Bosons with pair hopping on the square tube at filling 1/2

Each site of the infinite square tube (four legs, joined by a ring of rungs at every step) holds any number of bosons, n = b†b. A site has 2 leg bonds and 2 rung bonds.
H = −Σ_leg K_ij − 3 Σ_rung K_ij + Σ u_i, with K_ij = b_i†b_j + 0.1b_i†²b_j² + h.c. and u = (5/2)n(n − 1).
Bound e, the lowest energy per site at mean density ⟨n⟩ = 1/2.

Bounds and percentage ranges are rounded outwards (lower ends down, upper ends up). Gaps and other percentages come from the printed numbers.

Anderson's bound writes H as a sum of overlapping cluster Hamiltonians h, each at least its lowest level. A chemical potential handles the density: replacing u by v = u + 6.4n shifts e by 3.2. Each h conserves N = Σ n, so small N can be diagonalized (levels at or near the minimum are rounded down, to certified floors). For the tail of large N, h is bounded by a sum of one-site floors, since K_ij ≤ κ_i + κ_j with κ = 0.9n + 0.1n².
A leg bond has h = −K₁₂ + (1/8)(v₁ + v₂). On |1, 1⟩, |2, 0⟩ (symmetrized) it is [1.6, −2; −2, 2.025]. For N = 0…2 the lowest levels are 0, −0.2001, −0.199. For whole n the floor is 0.2125n² − 0.4125n ≥ 0.2n − 0.4 on each end, so h ≥ 0.2N − 0.8, which is at least −0.2 from N = 3 on.
A rung bond has 3 times the h of a leg bond.
So e ≥ −3.2 − 0.2001 − 0.6003 ≥ −4.001.

For the star of bonds around a site, let h be 0.54u + 3.4n at the centre, plus the mean of 0.12u + 0.8n − K over its 2 leg neighbours, plus the mean of 0.34u + 2.59n − 3K over its 2 rung neighbours. For N = 0…6 the lowest levels are 0, −0.258, −0.3696, −0.3701, −0.273, −0.083, 0.199, and none is below 0.570 from there to N = 9. For whole n the floor is 0.95n² − 1.55n ≥ 0.3n − 0.9 on the centre, 0.1n² − 0.2n ≥ 0.3n − 0.6 on each of 2 tips and 0.275n² − 0.48n ≥ 0.3n − 0.505 on each of 2 tips, so h ≥ 0.3N − 3.11, which is at least −0.11 from N = 10 on. The stars add up to H with u replaced by u + 6.79n, so e ≥ −3.395 − 0.3701 ≥ −3.766.

Trial states bound e from above. The best Gutzwiller product of one-site states that was found has probabilities P(0), P(1), … ≈ 0.583, 0.342, 0.068, 0.007, <0.001, … with |⟨b⟩| = 0.70. From its unrounded amplitudes, on-site energy 0.4574 and hopping −4.0946 give e ≤ −3.637. Products of clusters of 2 sites, holding 1/2 of the rung bonds, give −3.644. Matrix-product states of bond dimension 2, 4, 8 and 12 give −3.671, −3.677, −3.677 and −3.678.

In the table, a cluster's bonds first have equal weights within a class, each with its share of its ends. Then each u, n and bond gets its own weight. The chemical potential is optimized for every entry. Sectors up to the listed N are certified one by one, on symmetric states, which hold the lowest level by Perron–Frobenius. A double star is a bond and every bond that touches it. 'With all neighbours' adds every adjacent site, and all bonds among them. An asterisk means that the tail's floor is reached, so a higher N could do better. Gaps from the reweighted bounds to −3.678 are relative to T = 4.07, the size of the hopping energy in the matrix-product state.
clusters | sites | N ≤ | states in the largest sector | e ≥ (equal) | e ≥ (reweighted) | gap | seconds
bonds | 2, 2 | 24 | 13 | −4.001 | −4.001 | 7.9% | 0.1
4-rings | 4, 4 | 6 | 24 | −3.814 | −3.814 | 3.3% | 0.06
stars | 5 | 8 | 175 | −3.767 | −3.765 | 2.1% | 0.2
two 4-rings on one bond | 6, 6, 6 | 9 | 1001 | −3.762 | −3.755* | 1.9% | 0.9
double stars | 8, 8 | 17 | 58773 | −3.739 | −3.730 | 1.3% | 44
bonds with all neighbours | 8, 8 | 14 | 30084 | −3.736 | −3.729* | 1.3% | 18
sections 2 sites long | 8 | 14 | 7812 | −3.729 | −3.729 | 1.3% | 1

For the bonds with all neighbours, leaving the weights of n, of u or of the bonds unoptimized gives −3.734, −3.735 or −3.735. With all weights free, also making equivalent sites agree on every P(n) up to n = 4 adds nothing visible. Thus −3.729 ≤ e ≤ −3.678, and the Gutzwiller bound is too high by 1.0% to 2.3% of T.

With the hopping scaled by s, using reweighted sections 2 sites long:
s | e ≥ | Gutzwiller e ≤ | its largest |⟨b⟩|
1/4 | −0.780 | −0.700 | 0.65
1/2 | −1.725 | −1.628 | 0.69
3/4 | −2.718 | −2.620 | 0.70
5/4 | −4.750 | −4.665 | 0.70
As e is concave in s, the true hopping energy at s = 1 is at least (−4.75 + 3.678)/0.25 = −4.288 and at most (−3.678 + 1.725)/0.5 = −3.906.